A Delsarte–Yudin test of a cyclic code of length 8 and dimension 4 over GF(3) as a ground state of 1/(r² + 2) on S¹⁵

N = 81 classical particles lie on the unit sphere in ℝ¹⁶, and r is the chord between two. The energy E sums 1/(r² + 2) over all 3240 pairs, and E₀ is its minimum. The candidate is the sequences of length 8 over GF(3) that obey the linear recurrence with characteristic polynomial z⁴ + z³ + z + 2, with each symbol replaced by a vertex of an equilateral triangle centred at 0 and the whole vector normalized.

Bounds are rounded outwards (lower ones down, upper ones up). Unlike other decimals, differences from a bound (also as percentages) use its printed value, and shares of the slack are rounded so that they add up.

Words that differ in w places have the inner product 1 − (3/16)w. The code is linear, and listing it gives each word's partners as 20 at w = 4, 32 at w = 5, 8 at w = 6, 16 at w = 7, 4 at w = 8.

With t = x·y = 1 − r²/2, a pair has f(t) = 1/(4 − 2t). The zonal polynomials of S¹⁵ are P₁ = t, P₂ = (16t² − 1)/15, P₃ = (6t³ − t)/5, P₄ = (120t⁴ − 36t² + 1)/85, … Decimals are calculated from unrounded values, and then rounded.
t | partners n | f | P₂ | P₃ | P₄
−1/2 | 4 | 1/5 | 1/5 | −1/20 | −1/170
−5/16 | 16 | 8/37 | 3/80 | 53/2048 | −11233/696320
−1/8 | 8 | 4/17 | −1/20 | 29/1280 | 239/43520
1/16 | 32 | 8/31 | −1/16 | −25/2048 | 83/8192
1/4 | 20 | 2/7 | 0 | −1/32 | −5/544
So E/N = ½ Σ n f = 6863606/682465. The candidate's structure factors S_k = 1 + Σ n P_k are S₁ = 0, S₂ = 0, S₃ = 243/640, S₄ = 7857/8704, so it's a 2-design. Any configuration's S_k are sums of squares, and for h = Σ c_k P_k,
2E/N = 81c₀ − h(1) + Σ n (f − h) + Σ_(k≥1) c_k S_k.
A bound needs h ≤ f and c₁, c₂, … ≥ 0.

In an ideal 3-design, the 80 partners would have Σt = −1, Σt² = 65/16, Σt³ = −1. Gauss quadrature puts them at the roots of 1024t² + 240t − 49, that is at −0.3653, 0.131, with weights 23.13, 56.87. Let h touch f nearby. The divided differences of f at −1/3, −1/3, 1/7, 1/7 are
order 0: 3/14, 3/14, 7/26, 7/26
order 1: 9/98, 3/26, 49/338
order 2: 9/182, 21/338
order 3: 9/338
Newton's products expand as
t + 1/3 = 1/3 + P₁
(t + 1/3)² = 25/144 + (2/3) P₁ + (15/16) P₂
(t + 1/3)²(t − 1/7) = 17/1008 + (23/126) P₁ + (55/112) P₂ + (5/6) P₃
So h = 33645/132496 + (4295/33124) P₁ + (1125/18928) P₂ + (15/676) P₃. The slack f − h = (9/338)(t + 1/3)²(t − 1/7)²/(2 − t) is nonnegative on [−1, 1). Hence E₀/N ≥ (81c₀ − h(1))/2 = (81 × 33645/132496 − 7705/16562)/2, and
10.05164 ≤ E₀/N ≤ 10.05709.

These bounds differ by 0.00545, which is 5.1% of the 0.106 saved over random positions. Of the slack, 4.5% comes from t = −1/2, 0.1% from t = −5/16, 2.9% from t = −1/8, 4.1% from t = 1/16, 10.9% from t = 1/4 and 77.5% from S₃. The candidate is not a ground state: numerical descent reaches a verified E/N ≤ 10.05222, which is below the candidate's E/N by 0.00486, or 89% of the gap. So 10.05164 ≤ E₀/N ≤ 10.05222.

Lower degrees give 9.93 (degree 1, contacts at −0.013) and 10.023 (degree 2, contacts at −1, 0.039).